Bending LiHe₂⁶⁺

In shape I: Nuclei 1–3, of charges 3, 2, 2, are fixed in the xy plane with R₁₂ = 0.7, R₂₃ = 1.05 and an angle of 60° at 2, which the x axis bisects. The angle opens to 90° in II, 120° in III, 150° in IV and 170° in V. An electron in ℝ³ has H = −½Δ − Σ Zᵢ/rᵢ in atomic units, Zᵢ being the 3 charges and rᵢ its distances to them. How do I, II, III, IV and V rank by the ground energy E, and by E + U with the nuclear repulsion U?

Bounds are rounded outwards (lower ones down, upper ones up). Differences and the percentage come from the printed bounds.

First, each one's point group, its repulsion, and the upper bound from an atomic orbital exp(−Zᵢrᵢ) on the best site:
I (Cs): U = 6/0.7 + 6/√0.8575 + 4/1.05 is in [18.8603, 18.8604]. Site 1 feels the potential 2/0.7 + 2/0.926 ≈ 5.02, and gives E ≤ −9.35.
II (Cs): U = 6/0.7 + 4/1.05 + 6/√1.5925 is in [17.1355, 17.1356]. Site 1 feels the potential 2/0.7 + 2/1.26 ≈ 4.44, and gives E ≤ −8.80.
III (Cs): U = 6/0.7 + 4/1.05 + 6/√2.3275 is in [16.3137, 16.3138]. Site 1 feels the potential 2/0.7 + 2/1.53 ≈ 4.16, and gives E ≤ −8.53.
IV (Cs): U = 6/0.7 + 4/1.05 + 6/1.692796 is in [15.9253, 15.9254]. Site 1 feels the potential 2/0.7 + 2/1.69 ≈ 4.04, and gives E ≤ −8.40.
V (Cs): U = 6/0.7 + 4/1.05 + 6/1.743608 is in [15.8220, 15.8221]. Site 1 feels the potential 2/0.7 + 2/1.74 ≈ 4.01, and gives E ≤ −8.37.

By Lieb's monotonicity theorem, E can't fall if none of the 3 distances shrinks.
E(I) ≤ E(II): going from one to the other stretches R₁₃ from 0.926 to 1.26.
E(II) ≤ E(III): going from one to the other stretches R₁₃ from 1.26 to 1.53.
E(III) ≤ E(IV): going from one to the other stretches R₁₃ from 1.53 to 1.69.
E(IV) ≤ E(V): going from one to the other stretches R₁₃ from 1.69 to 1.74.

Write E = −k²/2. Relative to −½Δ + k²/2, each k/rᵢ has the eigenvalue 1/n on the nth shell of Sturmians (hydrogen orbitals with exponent k) about its site. Raising these to 1/(N+1) past shell N can only strengthen the attraction, and dropping them only weaken it, so finite matrices enclose E (Birman–Schwinger). The table has these enclosures, and how many of the 10 pairs they order.
N | I | II | III | IV | V | by E | by E+U | time
2 | [−10.6, −8.2] | [−10.4, −7.6] | [−10.3, −7.3] | [−10.3, −7.2] | [−10.3, −7.2] | 0 | 0 | 0.1 s
4 | [−9.98, −9.66] | [−9.51, −9.03] | [−9.31, −8.66] | [−9.22, −8.46] | [−9.20, −8.40] | 4 | 6 | 0.1 s
6 | [−9.91, −9.79] | [−9.41, −9.24] | [−9.17, −8.95] | [−9.06, −8.80] | [−9.03, −8.76] | 7 | 9 | 0.2 s
8 | [−9.884, −9.827] | [−9.373, −9.295] | [−9.125, −9.026] | [−9.01, −8.89] | [−8.98, −8.85] | 9 | 9 | 0.5 s
12 | [−9.871, −9.849] | [−9.355, −9.325] | [−9.102, −9.065] | [−8.980, −8.938] | [−8.948, −8.904] | 9 | 10 | 3.7 s

With the best bounds above, the differences in E are II − I in [0.494, 0.546], III − II in [0.223, 0.290], IV − III in [0.085, 0.164] and V − IV in [0.000, 0.076] (0 by Lieb). So I < II < III < IV ≤ V. The widest enclosure is 4.9% of the least difference between I and V, 0.901. The differences in E + U are IV − V in [0.027, 0.104], III − IV in [0.224, 0.304], II − III in [0.531, 0.599] and I − II in [1.178, 1.231]. So V < IV < III < II < I.